5 repelling beads joined by 10 springs

Classical beads a to e move in three dimensions. Each of the springs ab, ac, ad, ae, bc, bd, be, cd, ce, de has the energy r²/2, and each of the 10 pairs of beads adds 1/r, r being their distance. Springs can cross. Enclose the lowest energy E₀.

Bounds are rounded outwards (lower ones down, upper ones up), and energies in other dimensions up. Unless stated otherwise, gaps come from the printed bounds.

For any w > 0, 1/r ≥ m(w) − wr²/2 with m = (3/2)w^(1/3), and equality at w = 1/r³. Giving each pair a weight w leaves Σ m(w) plus a quadratic form in the positions, with the matrix Ω = L − L(w), where L is the springs' graph Laplacian and L(w) that of the weights. So Ω ⪰ 0 proves E₀ ≥ Σ m(w).

Equal weights. The degrees are 4, 4, 4, 4, 4, and det(λ − L) = λ(λ − 5)⁴. Its lowest nonzero root, 5, must cover the eigenvalue 5w of L(w), so w = 1 and E₀ ≥ 15.00.

Free weights. E is convex in the Gram matrix of the beads, so its minimum in 4 dimensions is easy to find, and its unrounded distances give the best w, here rounded down.
pairs | D | r | w | m | r in 3D
ab ac ad ae bc bd be cd ce de | 1 | 1.000 | 1 | 1.5000 | 0.90–1.29
Ω has the diagonal 0, 0, 0, 0, 0, and exact elimination finds Ω = 0. So E₀ ≥ 15.00. Weights of 14 digits (<0.01 s) gain nothing, and with the best of 150 descents in 3D,
15.00 ≤ E₀ ≤ 15.24.

Relative to the upper bound, the gap is 1.6% with equal weights and 1.6% with free weights. The relaxed optimum spans 4 dimensions (numerically), with Σx² = 0.500, 0.500, 0.500, 0.500 along its principal axes. The trial has Σx² = 0.833, 0.599, 0.599. Of the gap, from unrounded values, under 0.1% is the quadratic form Ω, and the tangents lose over 99.9%. The best energies found in 1D (19.06) and in 2D (15.87) obey the same bound.